One particle of charge −1 and one of charge 3 in a parabolic dot, at coupling 0.25

In the 3D continuum and in oscillator units, H = Σ (pᵢ² + rᵢ²)/2 + 0.25Σ qᵢqⱼ/rᵢⱼ, with each pair counted once, q = −1 for one particle and q = 3 for one, and no exchange symmetry imposed. Bound the lowest energy E.

Final and intermediate bounds are rounded outwards (lower ones down, upper ones up). Gaps come from the printed numbers.

1. Hall and Post's identity. Σ pᵢ² = ((Σ pᵢ)² + Σ (pᵢ − pⱼ)²)/2, and the same holds for positions. A pair has r = rᵢⱼ, −i∇ = (pᵢ − pⱼ)/2 and g = qᵢqⱼ times the coupling. H is the centre of mass, at 3/2, plus h = −∇² + r²/4 + g/r, with g = −0.75 for one +− pair. Replacing each h by its lowest level bounds E from below. That is an s level, so only s levels count here. At g = 0 the first two are 3/2 and 7/2. In the first, ⟨1/r⟩ = √(2/π), which is between 0.79788 and 0.79789, ⟨r⟩ is twice that, and 1/r has the variance 1 − 2/π < 0.3634.

2. Shared kinetic energy. An attraction can take a share t of the kinetic energy, which makes a hydrogen atom at −g²/(4t) and leaves an oscillator scaled by √(1 − t).
g = −0.75: h ≥ 1.5·√0.6 − 0.75²/(4·0.4) ≥ 0.81033
So E ≥ 3/2 + 0.81033 ≥ 2.3103.

3. Temple's inequality. In the ground state at g = 0, h has the mean 3/2 + g√(2/π) and the variance g²(1 − 2/π). If the mean is below the second s level, the lowest is at least mean − variance/(second − mean). A repulsion only raises levels, and for an attraction, Weyl's inequality bounds the second s level by the oscillator's second plus the atom's first.
g = −0.75: the second s level is at least 3.5·√0.74 − 0.75²/(4·0.26) ≥ 2.469, and the mean is between 0.90158 and 0.90159, so h ≥ 0.90158 − 0.3634·0.75²/(2.469 − 0.90159) ≥ 0.77116, and step 2's value stays.
So Temple's inequality gains nothing here.

4. A squeezed Gaussian. Any state's mean energy bounds E from above. Take the ground state without charges, and multiply the variance of each relative (Jacobi) mode by some u, which makes its energy 0.75(u + 1/u). A pair whose variance is multiplied by s has ⟨1/r⟩ = √(2/π)/√s. Take u = 0.8 for the motion of one sign against the other.
The relative oscillators give 0.75·(0.8 + 1/0.8) = 1.5375, and the charges 0.25·√(2/π)·(−3/√0.8) ≤ −0.66904. So E ≤ 3/2 + 1.5375 − 0.66904 ≤ 2.3685.

Result: 2.3103 ≤ E ≤ 2.3685. The gap is 9.7% of the attraction in the free ground state, 0.75·√(2/π) ≈ 0.598. So the charges lower the energy from 3.

Second case. H = Σ (pᵢ² + rᵢ²)/2 + 0.33Σ qᵢqⱼ/rᵢⱼ, with each pair counted once, q = −1 for one particle and q = 3 for one, and no exchange symmetry imposed.

1. Hall and Post's identity. H is the centre of mass, at 3/2, plus h = −∇² + r²/4 + g/r, with g = −0.99 for one +− pair.

2. Shared kinetic energy.
g = −0.99: h ≥ 1.5·√0.5 − 0.99²/(4·0.5) ≥ 0.57061
So E ≥ 3/2 + 0.57061 ≥ 2.0706.

3. Temple's inequality.
g = −0.99: the second s level is at least 3.5·√0.66 − 0.99²/(4·0.34) ≥ 2.122, and the mean is between 0.71009 and 0.71010, so h ≥ 0.71009 − 0.3634·0.99²/(2.122 − 0.71010) ≥ 0.45782, and step 2's value stays.
So Temple's inequality gains nothing here.

4. A squeezed Gaussian. Take u = 0.74 for the motion of one sign against the other.
The relative oscillators give 0.75·(0.74 + 1/0.74) ≤ 1.56852, and the charges 0.33·√(2/π)·(−3/√0.74) ≤ −0.91824. So E ≤ 3/2 + 1.56852 − 0.91824 ≤ 2.1503.

Result: 2.0706 ≤ E ≤ 2.1503. The gap is 10.1% of the attraction in the free ground state, 0.99·√(2/π) ≈ 0.790. So the charges lower the energy from 3.

Third case. H = Σ (pᵢ² + rᵢ²)/2 + 0.47Σ qᵢqⱼ/rᵢⱼ, with each pair counted once, q = −1 for one particle and q = 3 for one, and no exchange symmetry imposed.

1. Hall and Post's identity. H is the centre of mass, at 3/2, plus h = −∇² + r²/4 + g/r, with g = −1.41 for one +− pair.

2. Shared kinetic energy.
g = −1.41: h ≥ 1.5·√0.4 − 1.41²/(4·0.6) ≥ 0.1203
So E ≥ 3/2 + 0.1203 ≥ 1.620.

3. Temple's inequality.
g = −1.41: the second s level is at least 3.5·√0.54 − 1.41²/(4·0.46) ≥ 1.491, and the mean is between 0.3749 and 0.3750, so h ≥ 0.3749 − 0.3634·1.41²/(1.491 − 0.3750) ≥ −0.2725, and step 2's value stays.
So Temple's inequality gains nothing here.

4. A squeezed Gaussian. Take u = 0.6 for the motion of one sign against the other.
The relative oscillators give 0.75·(0.6 + 1/0.6) = 1.7, and the charges 0.47·√(2/π)·(−3/√0.6) ≤ −1.4523. So E ≤ 3/2 + 1.7 − 1.4523 ≤ 1.748.

Result: 1.620 ≤ E ≤ 1.748. The gap is 11.3% of the attraction in the free ground state, 1.41·√(2/π) ≈ 1.13. So the charges lower the energy from 3.